Young-diagram inequalities for the SU(5) branched chain

For each n ∈ ℤ, the sites aₙ, bₙ and cₙ have five states (colours), P swaps two sites, and

H = Σₙ [P(aₙ, cₙ) + P(cₙ, aₙ₊₁) + P(aₙ, bₙ)].

Bound the ground-state energy per cell, e, in exact rationals.

Bounds are rounded outwards (lower ones down, upper ones up), but values after ≈ are rounded to the nearest. The gap and percentages come from the printed bounds.

Averaged over n, let x = ⟨P(aₙ, cₙ) + P(cₙ, aₙ₊₁)⟩/2 and y = ⟨P(aₙ, bₙ)⟩, so that e = 2x + y. A block here is two groups of sites, with one coupling inside each and one between them. The sum P(A) of all swaps in a group equals Σ(column − row) over the boxes of its Young diagram, which has at most five rows and is written by row lengths. The swaps across are P(A; B) = P(A ∪ B) − P(A) − P(B), and α⊗β → γ gives the diagrams of A, B and A ∪ B. A block's lowest level, averaged over its images under the lattice's symmetries, is a linear inequality on the means, and a linear program combines these.

Single bonds give x ≥ −1 and y ≥ −1, so e ≥ −2 − 1 = −3. Such blocks of three, four, five or six gain nothing in x and y alone.

Bring in the uncoupled p = ⟨P(aₙ, aₙ₊₁)⟩, which must cancel in the end:
- P(a₁, c₁, b₂, c₂, a₃; a₂) is least for [2111]⊗[1] → [21111], at −9 + 5 = −4, so 2x + y + 2p ≥ −4.
- 2P(a₁, a₂; c₁) − P(a₁, a₂) is least for [11]⊗[1] → [111], at 2(−3 + 1) − (−1) = −3, tied with [2]⊗[1] → [21], so 4x − p ≥ −3.
Then e = (1/5)(2x + y + 2p) + (2/5)(4x − p) + (4/5)y ≥ −4/5 − 6/5 − 4/5 = −14/5 = −2.8. An optimal point is x = −9/10, y = −1, p = −3/5.

Bring in the uncoupled q = ⟨P(bₙ, cₙ) + P(cₙ, bₙ₊₁)⟩/2 and r = ⟨P(cₙ, cₙ₊₁)⟩, which must cancel in the end:
- 3P(c₁, b₂, c₂; a₂) − P(c₁, b₂, c₂) is least for [111]⊗[1] → [1111], at 3(−6 + 3) − (−3) = −6, tied with [21]⊗[1] → [211] and [3]⊗[1] → [31], so 6x + 3y − 2q − r ≥ −6.
- P(a₁, b₁, a₂, b₂, c₂; c₁) is least for [2111]⊗[1] → [21111], at −9 + 5 = −4, so 2x + 2q + r ≥ −4.
Then e = (1/4)(6x + 3y − 2q − r) + (1/4)(2x + 2q + r) + (1/4)y ≥ −3/2 − 1 − 1/4 = −11/4 = −2.75. An optimal point is x = −7/8, y = −1, p = −5/8, q = −3/4, r = −3/4.

All two-group blocks of up to six among seven consecutive sites (ordered a₁, b₁, c₁, a₂, …), with 13 unknowns, give e ≥ −129/47 ≈ −2.7447 from 7 inequalities, a separate certificate that is not printed. The uncoupled p, q and r were picked with hindsight, by trying subsets of the means in this program's certificate.

From above, take products of antisymmetrized blocks. A swap is −1 inside one, and between blocks its mean is the chance of equal colours. Periods of 1, 2, 3 and 4 cells were searched.
- Single sites, repeated every cell: give colour 1 to a₁ and colour 2 to b₁, c₁. Then x = 0 and y = 0, so e ≤ 0.
- Pairs, repeated every cell: antisymmetrize a₁b₁ in colours {1, 2}; give colour 3 to c₁. Then x = 0 and y = −1, so e ≤ −1.
- Up to five sites, repeated every three cells: antisymmetrize a₁b₁c₁a₂b₂ in a singlet and c₂a₃b₃c₃ in colours {1, 2, 3, 4}. Then x = (−4×1 + 2×1/5)/6 = −3/5 and y = −1, so e ≤ −11/5 = −2.2.

Numerically, weighted clusters of 7 sites certify e ≥ −2.672 (0.08 s for the best cluster tried), and a matrix-product state of bond dimension 32 certifies e ≤ −2.454 (9 s). The gap between the rational bounds −129/47 (from all two-group blocks) and −11/5 is 0.545, about 18% of the best upper bound's depth below the infinite-temperature energy of 0.6.

The matrix-product state has x = −0.749, y = −0.956, p = −0.136, q = −0.623 and r = −0.242 (uncertified).